Necessary and sufficient conditions for the well tanh²(r) sech²(r) to bind in two dimensions

In the continuum in two dimensions, H = −∇² − g v(r) (ħ = 1, mass ½), with v(r) = tanh²(r) sech²(r). For angular momenta m = 1, 2, 3, 4, 5, 6 and 10, bound the coupling at which the first bound state appears.

Bounds and their coefficients are rounded outwards (lower bounds down, sufficient couplings up). The table of lower bounds and the errors come from the printed numbers.

With t = ln r and λ = m, a sector binds exactly when some w(t), which stands for the radial function, has ∫(w′² + λ²w²) dt < g∫q w² dt, where q = r²v. Hölder's inequality and the sharp Sobolev inequality on the line then require g^p I(p) ≥ C(2λ)^(2p−1), with I(p) = ∫q^p dt and C = p^p Γ(p)²/((p − 1)^(p−1) Γ(2p)) (Glaser–Martin–Grosse–Thirring). p = 1 is Bargmann's condition.

I(1) = ∫ r sech²(r) tanh²(r) dr ≈ 0.397716, so g ≥ 5.0287λ
I(5/4) = ∫ r^(3/2) (sech(r))^(5/2) (tanh(r))^(5/2) dr ≈ 0.268877, so g ≥ 7.3742λ^(6/5)
I(3/2) = ∫ r² sech³(r) tanh³(r) dr ≈ 0.185854, so g ≥ 7.8415λ^(4/3)
I(2) = ∫ r³ sech⁴(r) tanh⁴(r) dr ≈ 0.0925325, so g ≥ 7.5919λ^(3/2)
I(3) = ∫ r⁵ sech⁶(r) tanh⁶(r) dr ≈ 0.0250852, so g ≥ 6.5963λ^(5/3)
I(4) = ∫ r⁷ sech⁸(r) tanh⁸(r) dr ≈ 0.00722978, so g ≥ 5.8844λ^(7/4)
I(6) = ∫ r¹¹ sech¹²(r) tanh¹²(r) dr ≈ 0.000655337, so g ≥ 5.0623λ^(11/6)
p → ∞ is Hardy's bound. q peaks at r ≈ 1.46, where dq/dr = 2r(r + tanh(r) − 2r tanh²(r)) tanh(r) sech²(r) vanishes, and q ≤ 0.3336 gives g ≥ 2.9976λ².

The resulting lower bounds on g are:
m | p = 1 | 5/4 | 3/2 | 2 | 3 | 4 | 6 | ∞
1 | 5.02 | 7.37 | 7.841 | 7.59 | 6.59 | 5.88 | 5.06 | 2.99
2 | 10.0 | 16.9 | 19.7 | 21.47 | 20.94 | 19.7 | 18.0 | 11.9
3 | 15.0 | 27.5 | 33.9 | 39.4 | 41.162 | 40.24 | 37.9 | 26.9
4 | 20.1 | 38.9 | 49.7 | 60.7 | 66.48 | 66.57 | 64.2 | 47.9
5 | 25.1 | 50.8 | 67.0 | 84.8 | 96.4 | 98.378 | 96.7 | 74.9
6 | 30.1 | 63.3 | 85.4 | 111 | 130.6 | 135.35 | 135.19 | 107
10 | 50.2 | 116 | 168 | 240 | 306 | 330 | 344.8 | 299

Any trial w gives a sufficient coupling, the left side's integral over the right's. Calogero's has a kink at r = R, and the Sobolev optimizers are smooth.
m = 1: min(r/R, R/r) with R = 1.4 gives 2/0.21205, or 9.44. √sech(2 ln(r/1.4)) gives (3π/4)/0.298625, or 7.891.
m = 2: min(r/R, R/r)² with R = 1.4 gives 4/0.13781, or 29.1. sech(2 ln(r/1.4)) gives (16/3)/0.246218, or 21.662.
m = 3: min(r/R, R/r)³ with R = 1.4 gives 6/0.10021, or 59.9. sech²(3 ln(r/1.4)/2) gives (48/5)/0.232522, or 41.287.
m = 4: min(r/R, R/r)⁴ with R = 1.4 gives 8/0.078103, or 102.5. sech³(4 ln(r/1.4)/3) gives (512/35)/0.217984, or 67.11.
m = 5: min(r/R, R/r)⁵ with R = 1.4 gives 10/0.063752, or 156.9. sech³(5 ln(r/1.4)/3) gives (128/7)/0.185438, or 98.61.
m = 6: min(r/R, R/r)⁶ with R = 1.4 gives 12/0.053752, or 224. sech³(2 ln(r/1.4)) gives (768/35)/0.160405, or 136.80.
m = 10: min(r/R, R/r)¹⁰ with R = 1.4 gives 20/0.032845, or 609. sech⁸(5 ln(r/1.5)/4) gives (131072/2431)/0.154949, or 348.0.

A validated node count gives the true thresholds, and relative errors are measured from the middle of its interval. The table has them for the better upper bound and for the best finite p above. Its last columns share out the latter's loss, unless that is negligible, between the two inequalities, in the true state (uncertified).
m | between | upper bound's error | p | its error | Hölder's share | Sobolev's
1 | 7.8732 and 7.8733 | 0.23% | 3/2 | 0.41% | 67% | 33%
2 | 21.5818 and 21.5819 | 0.37% | 2 | 0.52% | 61% | 39%
3 | 41.2239 and 41.2240 | 0.15% | 3 | 0.15% | 69% | 31%
4 | 66.833 and 66.834 | 0.41% | 4 | 0.39% | 58% | 42%
5 | 98.4240 and 98.4241 | 0.19% | 4 | 0.047% | 69% | 31%
6 | 136.001 and 136.002 | 0.59% | 4 | 0.48% | 55% | 45%
10 | 346.22 and 346.23 | 0.51% | 6 | 0.41% | 53% | 47%